Frustrating spins 1 on a ring of 7 with one edge capped

All 8 sites have spin s = 1. H = Σ J Sᵢ·Sⱼ over 9 bonds:
J = 2 on 1–2, 1–7, 3–4, 4–5, 5–6, 6–7
J = 1 on 1–8
J = x on 2–3, 2–8
As x rises from 0, bound the first point x* at which the ground state's total spin changes.

Bounds are rounded outwards (lower ones down, upper ones up), and the intercepts and slopes of the states' lines are rounded up. Percentages come from the printed bounds.

Write H = A + xB. For x ≤ 0, Lieb–Mattis applies to the sublattices {1,4,6} and {2,3,5,7,8}, of spins 3×1 = 3 and 5×1 = 5, so S = 2. Let E be the lowest energy with S = 2, and F that of the other 8 sectors. Certified diagonalization (<0.1 s) gives, at x = 0:
S | multiplets | energy ≥ | slope ⟨B⟩ ≤
0 | 91 | −16.628 | −0.514
1 | 232 | −17.494 | 0.490
2 | 280 | −18.049 | 1.571
3 | 238 | −15.576 | 1.672
4 | 154 | −12.024 | 1.792
5 | 76 | −7.317 | 1.874
The 3 sectors left out have energy ≥ −1.674.

Split B into solvable pieces, with S(…) summing spins:
  S₂·S(3,8) ≥ −1×(2 + 1) = −3
So B ≥ −3. By Weyl, F ≥ −17.494 − 3x while E's state at x = 0 gives E ≤ −18.048 + 1.571x, so x* ≥ 0.554/4.571 ≥ 0.121.

E and F are concave, so they lie above their chords and below their states' lines ⟨A⟩ + x⟨B⟩. The spin holds while one of E's lines is under F's chords, and has changed once one of F's lines is under E's chords. A coarse scan first finds the spin changed at x = 0.5, so start there.
x = 0.5: E ≥ −17.321 with line −17.974 + 1.308x, and F ≥ −17.513 (S = 1) with line −17.013 − 0.997x.
  −17.974 + 1.308x minus F's chord is −0.48 at 0 and 0.193 at 0.5, so x* ≥ 0.5×0.48/0.673 ≥ 0.356.
  −17.013 − 0.997x minus E's chord is 1.036 at 0 and −0.1905 at 0.5, so x* ≤ 0.5×1.036/1.2265 ≤ 0.423.
x = 0.4: E ≥ −17.455 with line −18.005 + 1.378x, and F ≥ −17.434 (S = 1) with line −17.213 − 0.55x.
  [0, 0.4] is safe: at worst, at 0.4, −17.453 < −17.434.
  −18.005 + 1.378x minus F's chord is −0.0198 at 0.4 and 0.197 at 0.5, so x* ≥ 0.4 + 0.1×0.0198/0.2168 ≥ 0.4091.
  −17.213 − 0.55x minus E's chord is 0.022 at 0.4 and −0.167 at 0.5, so x* ≤ 0.4 + 0.1×0.022/0.189 ≤ 0.4117.
x = 0.413: E ≥ −17.4372 with line −18.0025 + 1.3691x, and F ≥ −17.4414 (S = 1) with line −17.1858 − 0.6185x.
  −18.0025 + 1.3691x minus F's chord is −0.02086 at 0.4 and 0.0043383 at 0.413, so x* ≥ 0.4 + 0.013×0.02086/0.0251983 ≥ 0.4107.
  −17.1858 − 0.6185x minus E's chord is 0.0218 at 0.4 and −0.0040405 at 0.413, so x* ≤ 0.4 + 0.013×0.0218/0.0258405 ≤ 0.4110.

So 0.4107 ≤ x* ≤ 0.4110. The width is 0.073% of the lower end, and Weyl's bound reached 29% of that end. To first order in x, S = 1 would cross at (−17.494 + 18.049)/(1.571 − 0.49) ≈ 0.513. Classical spins start to cant near 0.317. Further diagonalization finds a ground state with S = 1 at x = 0.412, 0.5, 1, 1.5 and 2; S = 0 at x = 3, 5 and 10.